Bose–Hubbard model on the two-leg ladder at filling 2

Each site of the infinite two-leg ladder holds any number of bosons, n = b†b. A site has 2 leg bonds and 1 rung bond.
H = −Σ_leg K_ij − Σ_rung K_ij + Σ u_i, with K_ij = b_i†b_j + h.c. and u = 8n(n − 1).
Bound e, the lowest energy per site at mean density ⟨n⟩ = 2.

Bounds and percentage ranges are rounded outwards (lower ends down, upper ends up). Gaps and other percentages come from the printed numbers.

Anderson's bound writes H as a sum of overlapping cluster Hamiltonians h, each at least its lowest level. A chemical potential handles the density: replacing u by v = u − 17.5n shifts e by −35. Each h conserves N = Σ n, so small N can be diagonalized (levels at or near the minimum are rounded down, to certified floors). For the tail of large N, h is bounded by a sum of one-site floors, since ±K_ij ≤ n_i + n_j.
A leg bond has h = −K₁₂ + (1/3)(v₁ + v₂). On |2, 2⟩, |3, 1⟩, |4, 0⟩ (symmetrized) it is [−38/3, −2√3, 0; −2√3, −22/3, −2; 0, −2, 26/3]. For N = 0…4 the lowest levels are 0, −6.833, −12.333, −14.399, −14.406. For whole n the floor is (8/3)n² − 9.5n ≥ 3n − 43/3 on each end, so h ≥ 3N − 86/3, which is at least −13.6667 from N = 5 on.
A rung bond has the same h as a leg bond.
So e ≥ 35 − 14.406 + 1/2 × (−14.406) ≥ 13.391.

For the star of bonds around a site, let h be 0.67u − 15.13n at the centre, plus the mean of 0.22u − 4.39n − K over its 2 leg neighbours, plus 0.11u − 2.2n − 0.5K for its rung neighbour. For N = 0…11 the lowest levels are 0, −15.188, −20.1, −22.808, −25.188, −27.215, −28.311, −28.965, −29.1749, −28.646, −27.609, −26.081. For whole n the floor is 5.36n² − 21.99n ≥ 2n − 26.54 on the centre, 0.88n² − 3.575n ≥ 2n − 8.805 on each of 2 tips and 0.88n² − 3.58n ≥ 2n − 8.82 on one tip, so h ≥ 2N − 52.97, which is at least −28.97 from N = 12 on. The stars add up to H with u replaced by u − 21.72n, so e ≥ 43.44 − 29.1749 ≥ 14.265.

Trial states bound e from above. The best Gutzwiller product of one-site states that was found has probabilities P(0), P(1), … ≈ 0.001, 0.134, 0.732, 0.130, 0.003, <0.001, … with |⟨b⟩| = 1.03. From its unrounded amplitudes, on-site energy 18.251 and hopping −3.185 give e ≤ 15.066. Products of clusters of 2 sites, holding all the rung bonds, give 14.972. Matrix-product states of bond dimension 2, 4, 8 and 12 give 14.839, 14.719, 14.662 and 14.655.

In the table, a cluster's bonds first have equal weights within a class, each with its share of its ends. Then each u, n and bond gets its own weight. The chemical potential is optimized for every entry. Sectors up to the listed N are certified one by one, on symmetric states, which hold the lowest level by Perron–Frobenius. A double star is a bond and every bond that touches it. 'With all neighbours' adds every adjacent site, and all bonds among them. Gaps from the reweighted bounds to 14.655 are relative to T = 3.13, the size of the hopping energy in the matrix-product state.
clusters | sites | N ≤ | states in the largest sector | e ≥ (equal) | e ≥ (reweighted) | gap | seconds
bonds | 2, 2 | 24 | 13 | 13.391 | 13.391 | 40% | 0.1
stars | 4 | 12 | 252 | 14.200 | 14.265 | 12% | 0.3
4-rings | 4 | 12 | 119 | 14.114 | 14.114 | 17% | 0.07
double stars | 6, 6 | 21 | 32890 | 14.339 | 14.439 | 6.9% | 23
two 4-rings on one bond | 6 | 17 | 6666 | 14.382 | 14.443 | 6.8% | 1
bonds with all neighbours | 6, 6 | 21 | 32890 | 14.373 | 14.446 | 6.7% | 29

Once averaged over the lattice's symmetries, a state has the same ⟨n⟩, ⟨u⟩ and ⟨K⟩ throughout each class, and reweighting exploits that. The optimum of the equally weighted bonds with all neighbours has these uncertified averages (leaving out a cluster whose bonds' best weights are nearly 0, where any missing share lies):
part | averages | its best share of the class's u or K
α: 2 sites of degree 3 | ⟨n⟩ = 2.00, ⟨u⟩ = 17.87 | 0.72
β: 2 sites of degree 1 | ⟨n⟩ = 2.00, ⟨u⟩ = 17.29 | 0.08
γ: 2 sites of degree 2 | ⟨n⟩ = 2.00, ⟨u⟩ = 17.71 | 0.19
1 leg bond α–α | ⟨K⟩ = 2.11 | 0.48
2 leg bonds α–β | ⟨K⟩ = 2.32 | 0.43
2 rung bonds α–γ | ⟨K⟩ = 2.10 | 0.99
1 leg bond γ–γ | ⟨K⟩ = 2.42 | 0.08
After reweighting, ⟨u⟩ = 17.82 on sites, ⟨K⟩ = 2.26 on leg bonds and ⟨K⟩ = 2.24 on rung bonds. Leaving the weights of n, of u or of the bonds unoptimized gives 14.387, 14.380 or 14.389. With all weights free, also making equivalent sites agree on every P(n) up to n = 5 adds nothing visible. Thus 14.446 ≤ e ≤ 14.655, and the Gutzwiller bound is too high by 13% to 20% of T.

With the hopping scaled by s, using reweighted two 4-rings on one bond:
s | e ≥ | Gutzwiller e ≤ | its largest |⟨b⟩|
1/4 | 15.924 | 16.000 | 0
1/2 | 15.670 | 16.000 | 0
3/4 | 15.181 | 15.744 | 0.84
5/4 | 13.519 | 14.192 | 1.12
3/2 | 12.478 | 13.206 | 1.17
2 | 10.192 | 11.028 | 1.23
As e is concave in s, the true hopping energy at s = 1 is at least (12.478 − 14.655)/0.5 = −4.354 and at most (14.655 − 15.181)/0.25 = −2.104.